The monomer–dimer gas on a two-dimensional net with coordination 2, 3 and 4

The infinite net has sites A, B, C and D in each cell (r₁,r₂). The bonds are A–B, A–C, A–C(0,−1), B–C(−1,0), B–D, B–D(−1,−1) and their translates, where a bare letter means cell 0. Dimers cover bonds, no two sharing a site, with activity z = 2. Bound the pressure p = lim (ln Z)/N per site.

Bounds are rounded outwards (lower ones down, upper ones up). Gaps and percentages come from the printed numbers.

By Heilmann–Lieb the matching polynomial's roots are real, with squares x ≤ 4(4 − 1) = 12. So p is the mean of g(x) = ½ ln(1 + 2x), whose derivatives alternate in sign. By Godsil, ⟨xᵏ⟩ counts closed walks of length 2k on the tree of self-avoiding paths.

From A or C, the paths of 1, 2, … steps number 3, 7, 14, 28, 58, and the closed walks of 2, 4, … steps 3, 3² + 3 + 2×2 = 16, 3³ + 2×3×7 + 3² + 2×2² + 14 = 100, then 672 and 4710.
From B, the paths of 1, 2, … steps number 4, 6, 14, 30, 58, and the closed walks of 2, 4, … steps 4, 4² + 2×2 + 2×1 = 22, 4³ + 2×4×6 + 2×2² + 2×1² + 14 = 136, then 898 and 6192.
From D, the paths of 1, 2, … steps number 2, 6, 10, 22, 50, and the closed walks of 2, 4, … steps 2, 2² + 2×3 = 10, 2³ + 2×2×6 + 2×3² + 10 = 60, then 390 and 2660.
With one ring of 7 bonds per cell, the mean first departs from that on the tree of all non-reversing paths at k = 7: 238822 − 14×1/4 = 477637/2.

For k = 0, 1, …, the moments mₖ = ⟨xᵏ⟩ begin 1, 3, 16, 99, 658, 4568, 32671, 477637/2. The means of (12 − x)xᵏ begin 9, 20, 93, 530, 3328, 22145.

A Gauss, Radau or Lobatto rule replaces the spectrum by a few weighted nodes with the same moments up to order K, fixing none, one or both ends of x's range as nodes. The others are the roots of a polynomial that is orthogonal under the weight which vanishes at those ends. The rule integrates a Hermite interpolant of g, whose remainder has one sign, so rules with a node at 0 give lower bounds and the others upper bounds.
K = 1: Lobatto gives (3/4) g(0) + (1/4) g(12), so p ≥ 0.402.
   Gauss gives g(3), so p ≤ 0.973.
K = 2: Radau gives (7/16) g(0) + (9/16) g(16/3), so p ≥ 0.690.
   Radau gives (81/88) g(20/9) + (7/88) g(12) ≈ 0.780 + 0.128, so p ≤ 0.908.
K = 3: Lobatto gives (437/1116) g(0) + 0.5852 g(93/20) + (41/1764) g(12) ≈ 0 + 0.682 + 0.037, so p ≥ 0.719.
   Gauss, from the roots of 7x² − 51x + 41, gives 0.6181 g((51 − √1453)/14) + 0.3819 g((51 + √1453)/14) ≈ 0.323 + 0.500, so p ≤ 0.823.
K = 4: Radau, from the roots of 41x² − 390x + 727, gives (213/727) g(0) + 0.4355 g(2.545) + 0.2715 g(6.967) ≈ 0 + 0.393 + 0.367, so p ≥ 0.760.
   Radau, from the roots of 437x² − 2910x + 1951, gives 0.57245 g(0.75636) + 0.4204 g(5.903) + 0.007110 g(12) ≈ 0.2637 + 0.5360 + 0.0114, so p ≤ 0.812.
K = 5: Lobatto, from the roots of 1951x² − 17270x + 28604, gives 0.2723 g(0) + 0.4161 g(2.206) + 0.3094 g(6.646) + 0.002151 g(12) ≈ 0 + 0.3513 + 0.4115 + 0.0035, so p ≥ 0.766.
   Gauss, from the roots of 213x³ − 2477x² + 7062x − 2641, gives 0.4537 g(0.4390) + 0.3462 g(3.845) + 0.2001 g(7.345) ≈ 0.1430 + 0.3743 + 0.2754, so p ≤ 0.793.
K = 6: Radau, from the roots of 2641x³ − 36357x² + 141254x − 132833, gives 0.22076 g(0) + 0.33968 g(1.384) + 0.28779 g(4.784) + 0.15177 g(7.599) ≈ 0 + 0.225 + 0.339 + 0.211, so p ≥ 0.775.
   Radau, from the roots of 93479x³ − 1026915x² + 2698666x − 890455, gives 0.4296 g(0.3842) + 0.3380 g(3.484) + 0.2318 g(7.117) + 0.0006495 g(12) ≈ 0.122 + 0.351 + 0.316 + 0.001, so p ≤ 0.790.

Gaps are relative to the last row's midpoint, p ≈ 0.781, and some odd K are skipped.
K | p ≥ | p ≤ | gap/p
6 | 0.775 | 0.790 | 1.9%
7 | 0.7772 | 0.7849 | 0.99%
8 | 0.7798 | 0.7841 | 0.55%
10 | 0.7809 | 0.7823 | 0.18%
12 | 0.78130 | 0.78172 | 0.054%
14 | 0.78141 | 0.78156 | 0.019%
16 | 0.781452 | 0.781499 | 0.0060%
These rules and 16 exact moments took 0.3 s. The Mayer series begins 3 − 16 + 132 − 1316 ≈ −1197, with growing terms. At K = 8, knowing only x ≤ 24 gives p ≤ 0.7845, and having no ceiling p ≤ 0.7849, which multiply the gap by 1.1 and 1.2.

The covered share of the sites is ρ = ⟨zx/(1 + zx)⟩. Its derivatives in x alternate too, and the rules without the top node are Padé approximants. These are the first few.
ρ ≤ 3z/(1 + 3z) ≤ 0.8572
ρ ≥ 9z/(3 + 16z) ≥ 0.5142
ρ ≤ (21z + 41z²)/(7 + 51z + 41z²) ≤ 0.7546
ρ ≥ (123z + 514z²)/(41 + 390z + 727z²) ≥ 0.6173
ρ ≤ (639z + 4023z² + 2641z³)/(213 + 2477z + 7062z² + 2641z³) ≤ 0.7059
K = 16 gives 0.67203 ≤ ρ ≤ 0.67242. The Bethe approximation, which ignores rings, gives p ≈ 0.781514, and that lies 0.0019% of p above the upper bound.